Boundary terms in a cluster bound for the Kondo–Heisenberg model on the face-centred cubic lattice at n = 3/4

Spin-½ electrons move on an infinite three-dimensional lattice. Each site i also has a localized spin ½, labelled i′. The bond vectors, in the lattice basis, are (1,0,0), (0,1,0), (0,0,1), (1,0,−1), (1,−1,0), (0,1,−1). Each site has twelve bonds.

  H = Σ_bonds [−t T_ij + J′ S_i′·S_j′] + Σ_sites J_K S_i·S_i′,

with T_ij = Σ_σ (c†_iσ c_jσ + h.c.), n_i = n_i↑ + n_i↓ and S_i the spin at i. Here t = 1, J′ = 2 and J_K = 1.5. There are n = 3/4 electrons per site, and e is the ground-state energy per site.

Take the cluster 010 011 100, with sites numbered 1 to 3 in that order. Sites are named by position, so 100 is the site at (1,0,0). Which equalities between the means of equivalent operators raise its lower bound on e most, starting from equal weights?

Bounds are rounded outwards (lower ones down, upper ones up). Gaps and percentages come from the printed numbers.

Averaging a ground state over the lattice's symmetries keeps its energy and gives equivalent terms equal means. So if a cluster operator h has the same total coefficient, for each type of term, as one cell of H − μ Σ n_i, then e − 0.75μ = ⟨h⟩, which is at least the lowest level λ of h over all sectors of particle number and Sᶻ. Each bound has its own best μ, and a cluster's means refer to a mixture of the lowest states of h with the right density. The cluster has the bonds 12 13. Equal weights give
  h = −3(T_12 + T_13) + 0.5(S_1·S_1′ + S_2·S_2′ + S_3·S_3′) + 6(S_1′·S_2′ + S_1′·S_3′) − μ[(1/3)(n_1 + n_2 + n_3)],
and e ≥ −14.5558 at μ ≈ −0.76. The largest sector has 56 states. Some of the means that should agree are (uncertified)
  S_1·S_1′ −0.011, S_2·S_2′ −0.073;
  n_1 1.000, n_2 0.625.

Upper bounds come from trial states. Uncorrelated sites, filled at random so as to minimize just the on-site terms, have energy −0.84375. A Fermi sea among frozen local spins (hardly any net spin) gives e ≤ −3.7455. Separate rods holding 5/12 of the bonds, in matrix-product states of bond dimension 50, give e ≤ −2.8078. A gap is the distance from a lower bound to −3.7455, relative to the energy −0.84375 + 3.7455 ≈ 2.9018 gained over the uncorrelated sites.

If operators F and G are equivalent in the lattice, a multiple of F − G may be added to h, and the best one forces ⟨F⟩ = ⟨G⟩. Below, operators are averaged over the permutations generated by (2 3). We write d_i = n_i↑ n_i↓, X_ij = Σ_σ (c†_iσ c_jσ + h.c.) n_i,−σ and S_ij = ½ c†_i σ c_j + h.c. (σ being the Pauli matrices). For the five types of operator whose means disagree most, among simple ones on up to three orbitals, imposing just the most violated relation gives
  n_1 − n_2, with mean 0.375: e ≥ −14.2863;
  X_12 − X_21, with mean 0.265: e ≥ −14.3399;
  n_2 S_1′·S_2′ − n_1 S_1′·S_2′, with mean 0.188: e ≥ −14.3265;
  d_1 − d_2, with mean 0.158: e ≥ −14.3512;
  d_2 S_1′·S_2′ − d_1 S_1′·S_2′, with mean 0.078: e ≥ −14.3680.
Each step below makes such trials and keeps the best, reoptimizing all coefficients. An arrow is a translation, and ~ another symmetry.
step | F | G | their sites | ⟨F⟩, ⟨G⟩ before | both after | lower bound | its rise as a share of the starting gap
1 | n_1 | n_2 | 010 → 011 | 1.000, 0.625 | 0.750 | −14.2863 | 2.5%
2 | n_2 S_1·S_1′ | n_1 S_2·S_2′ | 011 010 ~ 010 011 | −0.007, −0.055 | −0.011 | −14.2265 | 0.6%
3 | S_2′·S_12 | S_1′·S_12 | 011 010 ~ 010 011 | 0.001, −0.005 | −0.003 | −14.2247 | 0.02%
4 | S_1·S_1′ | S_2·S_2′ | 010 → 011 | −0.010, −0.013 | −0.009 | −14.2229 | 0.02%

Steps 2 and 3 bring in operators that h did not contain. Rounded to three decimals, the final certificate, at μ = −2.224, adds to h
  1.481(n_1 − n_2) + 0.022(n_2 S_1·S_1′ − n_1 S_2·S_2′) + 1.06(S_2′·S_12 − S_1′·S_12) + 1.011(S_1·S_1′ − S_2·S_2′).
With 0, 1, 2, … electrons the lowest levels are about −6.00, −9.68, −12.555, −12.555, −12.555, −7.42, −1.55. The proved minimum gives e ≥ −12.5550 − 2.224 × 0.75 = −14.2230. A separate certificate, not shown, has less rounded coefficients, and its own minimum over all particle numbers gives −14.2229.

Optimizing the weights of H's terms imposes 2 relations and gives −14.2289. Whole families (on any orbitals, primed or not) add to that:
family | more relations | lower bound | share of that gap closed
+ S_k·S_ij | 1 | −14.2229 | 0.1%
+ the families on up to two orbitals together | 4 | −14.2289 | 0%
+ the families on up to three orbitals together | 11 | −14.2229 | 0.1%
The single family's largest mismatch at the optimized weights is S_2′·S_12 0.005 against S_1′·S_12 −0.006.
The families n_k S_i·S_j, d_k S_i·S_j, d_i, S_i·S_j, X_ij and n_i d_j, with ten relations in all, gain next to nothing alone and have no row. The last row took <0.1 s from a warm start, and the four chosen relations reach 100% of its gain over their starting point.

The gap 10.4774 of the best bound splits among the terms of H by the difference of their uncertified means:
term | coefficient per site | mean in the bound | in the best trial state | part of the gap
S_i·S_i′ | 1.5 | −0.00946 | −0.03239 | −0.0344
T_ij | −6 | 1.36876 | 0.44950 | 5.5156
S_i′·S_j′ | 12 | −0.49967 | −0.08333 | 4.9961
These approximate parts add up to 10.4773.

Result: −14.2229 ≤ e ≤ −3.7455, a gap of 361%. The lower bound comes from the separate certificate for step 4.